O(8) quantum rotors on the honeycomb bilayer

Each site of the infinite honeycomb bilayer (one layer directly above the other) has a unit vector n with 8 components, whose squared angular momentum L² has levels l(l + 6). A site has 3 in-plane bonds and 1 interlayer bond.
H = ½ Σ L_i² − 6 Σ_in-plane n_i·n_j − 12 Σ_interlayer n_i·n_j.
Bound the ground-state energy per site, e.

Bounds are rounded outwards (lower ones down, upper ones up). Gaps come from the printed bounds.

Write the coupling as −15n·γn, where the matrix γ has 0.2 on in-plane bonds and 0.4 on interlayer bonds. Then −1 ≤ γ ≤ 1, and dropping L² gives e ≥ −15. Next give each bond the share |γ_ij| of its ends' kinetic energy. Its ground state is rotation invariant, and there it is |γ_ij| times the pendulum L² − 30 cos θ, with cos θ = n_i·n_j, which is tridiagonal on the zonal harmonics C_l, since cos θ C_l = ((l + 6)C_(l+1) + l C_(l−1))/(2l + 6). Its off-diagonal entries are negative, so putting any positive numbers in place of the C_l bounds it by the least ratio of a row's value to its C_l. Successive ratios C_l/C_(l−1) = 0.359, 0.28, 0.223, 0.185, 0.208, 1, 1, … give at least −10.8. The shares add up to ½ per site, so e ≥ −5.400.

Completing a square gives L_i² ≥ div F_i − F_i² for any tangent field F_i. For a matrix B = b(γ), let F_i be the part of (Bn)_i tangent to the sphere, and s = n_i·(Bn)_i. Then L_i² ≥ 7(B_ii − s) + s² − (Bn)_i², and s² − 7s ≥ −49/4. What is left of H is a quadratic form in unit vectors, which its extreme eigenvalue bounds, so
e ≥ (7/2) tr b − 49/8 − ½ max(b² + 30γ),
with the trace taken per site and the maximum over −1 ≤ γ ≤ 1. Closed walks, with steps u = 0.2 and v = 0.4, give tr γ² = 3u² + v² = 0.28, tr γ⁴ = 15u⁴ + 18u²v² + v⁴ = 0.1648 and tr γ⁶ = 93u⁶ + 225u⁴v² + 45u²v⁴ + v⁶ = 0.113728, while tr γ = tr γ³ = tr γ⁵ = 0.
b = 5.15 − 2.91γ has tr b = 5.15 and b² + 30γ = 26.5225 + 0.027γ + 8.4681γ² ≤ 35.018, so e ≥ −5.609.
b = 5.59 − 3.03γ − 1.2γ² has tr b = 5.254 and b² + 30γ = 31.2481 − 3.8754γ − 4.2351γ² + 7.272γ³ + 1.44γ⁴ ≤ 31.851, so e ≥ −3.662.
b = 5.57 − 2.69γ − 1.16γ² − 0.71γ³ has tr b = 5.2452 and b² + 30γ = 31.0249 + 0.0334γ − 5.6863γ² − 1.6686γ³ + 5.1654γ⁴ + 1.6472γ⁵ + 0.5041γ⁶ ≤ 31.025, so e ≥ −3.280.
The spherical model's b = √(30 − 30γ) has tr b ≥ 5.2178 by Gauss quadrature, so e ≥ −2.863, which is the spin-wave energy less 49/8.

From above, independent rotors with |ψ|² = exp(κ cos θ) have ⟨cos θ⟩ = m(κ) = I₄(κ)/I₃(κ) and energy (7/8)κm − 15m². At κ = 6.8, m = 0.5901 and e ≤ −1.712. The bound from a Jastrow state, |ψ|² = exp(−0.2 × potential energy), is only −1.506. Let |ψ|² be the distribution of the directions of Gaussian vectors, each component with covariance R = (30 + 0.2 − 30γ)^(−1/2), plus 0.029 in every entry. Their correlation ρ ≥ 0.29355 and 0.39269 across bonds gives ⟨n_i·n_j⟩ = (1225π/4096)ρ ₂F₁(½, ½; 5; ρ²) ≥ 0.27701 and 0.37188. The kinetic energy is ⅛ of the Fisher information under rotations, which forgetting the lengths can't raise. So it is at most 7(R_ii (R⁻¹)_ii − 1) ≤ 2.5330, and e ≤ 2.5330 − 9 × 0.27701 − 6 × 0.37188 ≤ −2.191.

The table collects the lower bounds, by the degree of b. Gaps to −2.191 are relative to the best trial state's |e|, 2.191.
method | e ≥ | gap | seconds
single bonds | −5.400 | 146% | –
degree 1 | −5.609 | 156% | 0.006
degree 2 | −3.662 | 67% | 0.007
degree 3 | −3.280 | 50% | 0.009
degree 5 | −3.023 | 38% | 0.02
degree 8 | −2.911 | 33% | 0.07
square root | −2.863 | 31% | 0.1
So −2.863 ≤ e ≤ −2.191. Second-order perturbation theory gives −(3/2 × 36 + 1/2 × 144)/56 ≈ −2.250, which isn't excluded. Spin waves give −15 + 7/2 × 5.218 ≈ 3.26, above a trial state.

With the coupling scaled, and the better lower bound's gap relative to the size of the upper bound:
factor | e ≥ (bonds) | e ≥ (square root) | e ≤ | state | gap
1/8 | −0.1240 | −0.0403 | −0.0346 | Jastrow | 16%
1/4 | −0.4806 | −0.1623 | −0.1335 | Jastrow | 22%
1/2 | −1.716 | −0.666 | −0.510 | Gaussian | 31%
2 | −14.88 | −10.30 | −8.69 | product | 19%
4 | −37.00 | −29.60 | −27.41 | product | 8.0%
16 | −190.04 | −173.08 | −169.03 | product | 2.4%